Onsager's bound for 50 ions in a round harmonic trap

50 classical point ions move in three dimensions: 40 of kind A (charge q = 1, stiffness s = 1), 2 of kind B (charge q = 1, stiffness s = 6) and 8 of kind C (charge q = 2, stiffness s = 8). A pair at distance r has the energy qq′/r, and the trap gives each particle qsρ²/2, where ρ is its distance from the centre. Enclose the lowest energy E₀.

Bounds are rounded outwards (lower ones down, upper ones up). Percentage gaps come from the printed bounds.

Onsager's idea is to smear each charge over a ball of radius a. By Newton's theorem that can only lower the repulsions, and it adds the self-energy 3q²/(5a). The result is a charged fluid, whose energy is convex in its density, so it can't lie below the fluid's equilibrium.

The fluid. A layer that encloses the charge y balances at ρ³ = y/s, and adds (3/2)(sy²)^(1/3) per unit charge, whose integral is 0.9(sy⁵)^(1/3). Stiffer kinds lie inside, with empty gaps between them.
kind | y | ρ | energy
C | 0 to 16 | 0 to 1.26 | 182.8686
B | 16 to 18 | 1.387 to 1.442 | 36.0370
A | 18 to 58 | 2.621 to 3.871 | 670.8822
The total is 889.7878.

Smearing also raises a particle's trap energy by (3/10)qsa². The two costs are least at a³ = q/s, when the ball has the fluid's density, and then total 0.9q²/a. The table uses the unrounded a.
kind | a | cost each | cost in all
A | 1 | 0.9 | 36.0000
B | 0.5503 | 1.635409 | 3.2708
C | 0.63 | 5.714644 | 45.7172
Subtracting 84.9880 gives E₀ ≥ 804.79.

The best of 300 numerical descents gives 804.79 ≤ E₀ ≤ 808.15. Its particles lie at these ρ:
kind | fluid | crystal | 2a | median distance to the nearest particle of any kind
A | 2.62–3.87 | 40 at 3.25–3.27 | 2.00 | 1.81
B | 1.39–1.44 | 2 at 1.22 | 1.10 | 1.08
C | 0.00–1.26 | 8 at 0.87 | 1.26 | 1.05

Overlapping balls account for 3.5% of the gap (uncertified, from unrounded values): 66 AA pairs within 2.00, the closest at 1.78 (0.1%); 8 BC pairs within 1.18, the closest at 1.08 (0.1%) and 16 CC pairs within 1.26, the closest at 1.05 (3.3%). The rest is the smeared crystal's energy above the fluid's. Relative to the correlation energy, 81.64, by which the crystal undercuts the 889.7878 of the fluid, the gap is 4.1%. Other shapes, each at its best size, do no better:
smearing | lower bound | gap
hollow spheres | 800.55 | 9.3%
Gaussian clouds | 801.91 | 7.6%
balls of one radius, 0.744 | 800.21 | 9.7%

By the virial theorem the trap holds a third of E₀, so in any ground state its energy is between 268.26 and 269.39.